BC¹⁰⁺ at a bond length of 1, 4fδ state: a lower bound for an excited state, by cutting at its nodes

An electron moves around two fixed nuclei on the z axis: A, of charge 6, at z = −0.5, and B, of charge 5, at z = 0.5. Its distances are a from A and b from B. In atomic units, without the constant Coulomb energy between A and B,
  H = −∇²/2 + V, with V = −6/a − 5/b.
Use the prolate spheroidal coordinates λ = a + b and μ = a − b, and let p = λ² − μ², so that λ ≥ 1, −1 ≤ μ ≤ 1 and V = 2μ/p − 22λ/p. The eigenfunctions with angular momentum 2 about the axis can be taken to be (x + iy)² times a function of λ times a function of μ. E is the energy of the one with no nodes in λ and one node in μ, named here by its united-atom limit. Numerically, E ≈ −3.73719 (computed). The task is to prove E ≥ −3.74 without a basis set.

With the factor (x + iy)² taken out, 0.5p(H + 3.74) acts as the sum of
  L = −(λ² − 1)∂²/∂λ² − 6λ∂/∂λ + 1.87λ² − 11λ and
  M = −(1 − μ²)∂²/∂μ² + 6μ∂/∂μ + μ − 1.87μ².
Let F be L's eigenvalue with no nodes, and G be M's with one node. If −3.74 is replaced by a higher energy, F + G falls, because p > 0, and it vanishes at E. So the claim is that F + G ≥ 0. Numerically F ≈ −5.3592 and G ≈ 5.3711, so the two lower bounds can afford to lose 0.0119 between them.

To bound an eigenvalue with n nodes, cut the range at any n points. Vanishing there is n conditions, so by the min–max principle the eigenvalue is at least the lowest of the pieces' own lowest eigenvalues, for functions that vanish at the cuts. Nothing is lost if the cuts are at the true nodes. By Barta's inequality, a piece's lowest eigenvalue is at least the infimum of w = Lφ/φ, or Mφ/φ, for any smooth φ that is positive inside it. Take φ to be exp(−S) times a factor that vanishes at the cuts, with separate coefficients in S on each piece. Each round works on one variable, and first tries moving its cuts, if any are free to move. If there are none, or that wins back too little of the loss, it adds a term instead. The terms to try are drawn at random from a short list, with some constants sized from the computed mean of λ. They are judged by the total over the pieces, since moving the cuts can share out a gain. Optimized values are only computed. The losses come from the printed numbers, as does the final percentage, which is rounded up.

λ needs no cut.
On λ ≥ 1, with φ = exp(−αλ),
  w = −α²(λ² − 1) + (6α − 11)λ + 1.87λ².
The best choice is α ≈ 1.07, for which inf w ≈ −6.09.

First cut μ at the node of the united atom's spherical harmonic, μ = 0.
On −1 ≤ μ ≤ 0, with φ = −μ exp(−αμ),
  w = 2α(1 − μ²)/μ + 6 − α²(1 − μ²) + (1 − 6α)μ − 1.87μ².
The best choice is α ≈ 0.000, for which inf w ≈ 3.13.
On 0 ≤ μ ≤ 1, with φ = μ exp(−αμ),
  w = 2α(1 − μ²)/μ + 6 − α²(1 − μ²) + (1 − 6α)μ − 1.87μ².
The best choice is α ≈ 0.000, for which inf w ≈ 5.13.

Round 1. The bounds lose 0.73 on F and 2.2 on G, so work on G. The lowest piece is −1 ≤ μ ≤ 0. A piece's level rises as it shrinks, so adjust the cut numerically, towards equal bounds. Rounded, the new cut is at μ = −0.04, and inf w on the pieces is 4.10 and 4.18.

Round 2. The bounds lose 0.73 on F and 1.3 on G, so work on G. An attempt to move the cut gains little. The piece whose bound is furthest below its own computed level is −0.04 ≤ μ ≤ 1, where the best S is about 0.121μ, for which w is 6.0, 5.9, 5.6, 5.1 and 4.5 at μ = 0, 0.2, 0.5, 0.7 and 0.9. Try another term in S:
  term | inf w on each piece
  ln(1 + μ²) | 5.151, 5.262
  μ² | 5.297, 5.431
  ln(2 − μ) | 5.281, 5.378
  μ⁶ | 4.944, 5.038
Keep μ², which has the highest total, so that S = αμ + βμ².

Round 3. The bounds lose 0.73 on F and 0.074 on G, so work on F. The best S is about 1.07λ, for which w is −3.31, −5.28, −5.69, 14.60 and 145.14 at λ = 1.2, 2.1, 3.9, 8.5 and 17.6. Try another term in S:
  term | inf w
  1/(1 + λ) | −5.487
  1/λ | −5.768
  λ³ | not tried, as it would send w to −∞ for large λ
  λ² | not tried, as it would send w to −∞ for large λ
Keep 1/(1 + λ), so that S = αλ + β/(1 + λ).

Round 4. The bounds lose 0.13 on F and 0.074 on G, so work on F. The best S is about 1.21λ + 2.41/(1 + λ), for which w is −5.40, −5.35, −5.41, 2.59 and 66.06 at λ = 1.2, 2.1, 3.9, 8.5 and 17.6. Try another term in S:
  term | inf w
  ln(λ) | −5.4656
  ln(1 + λ) | −5.3617
  1/(3 + λ) | −5.3665
  λ³ | not tried, as it would send w to −∞ for large λ
  1/λ | −5.3870
Keep ln(1 + λ), so that S = αλ + β/(1 + λ) + γ ln(1 + λ).

Round 5. The bounds lose 0.0025 on F and 0.074 on G, so work on G. The lowest piece is −1 ≤ μ ≤ −0.04. A piece's level rises as it shrinks, so adjust the cut numerically, towards equal bounds. Rounded, the new cut is at μ = −0.04534, and inf w on the pieces is 5.3693 and 5.3693.

The bounds are now about −5.3617 and 5.3693, whose sum is safely positive. So it is enough to prove F ≥ −5.366 and G ≥ 5.366. On each piece, try subsets of the terms, and keep the fewest that leave room for rounding. Round their coefficients one at a time, optimizing the rest again. With these rounded coefficients, each piece's inequality is one for a polynomial on an interval, and is proved by Bernstein subdivision:
  λ ≥ 1: φ = exp(−S) with S = 1.356λ + 1.05/(1 + λ) − 0.9 ln(1 + λ) gives w ≥ −5.366
  −1 ≤ μ ≤ −0.04534: φ = (−0.04534 − μ) exp(−S) with S = 0.127μ − 0.102μ² gives w ≥ 5.366
  −0.04534 ≤ μ ≤ 1: φ = (0.04534 + μ) exp(−S) with S = 0.128μ − 0.106μ² gives w ≥ 5.366
Hence F + G ≥ 0, and E ≥ −3.74, which is within 0.076% of the computed E.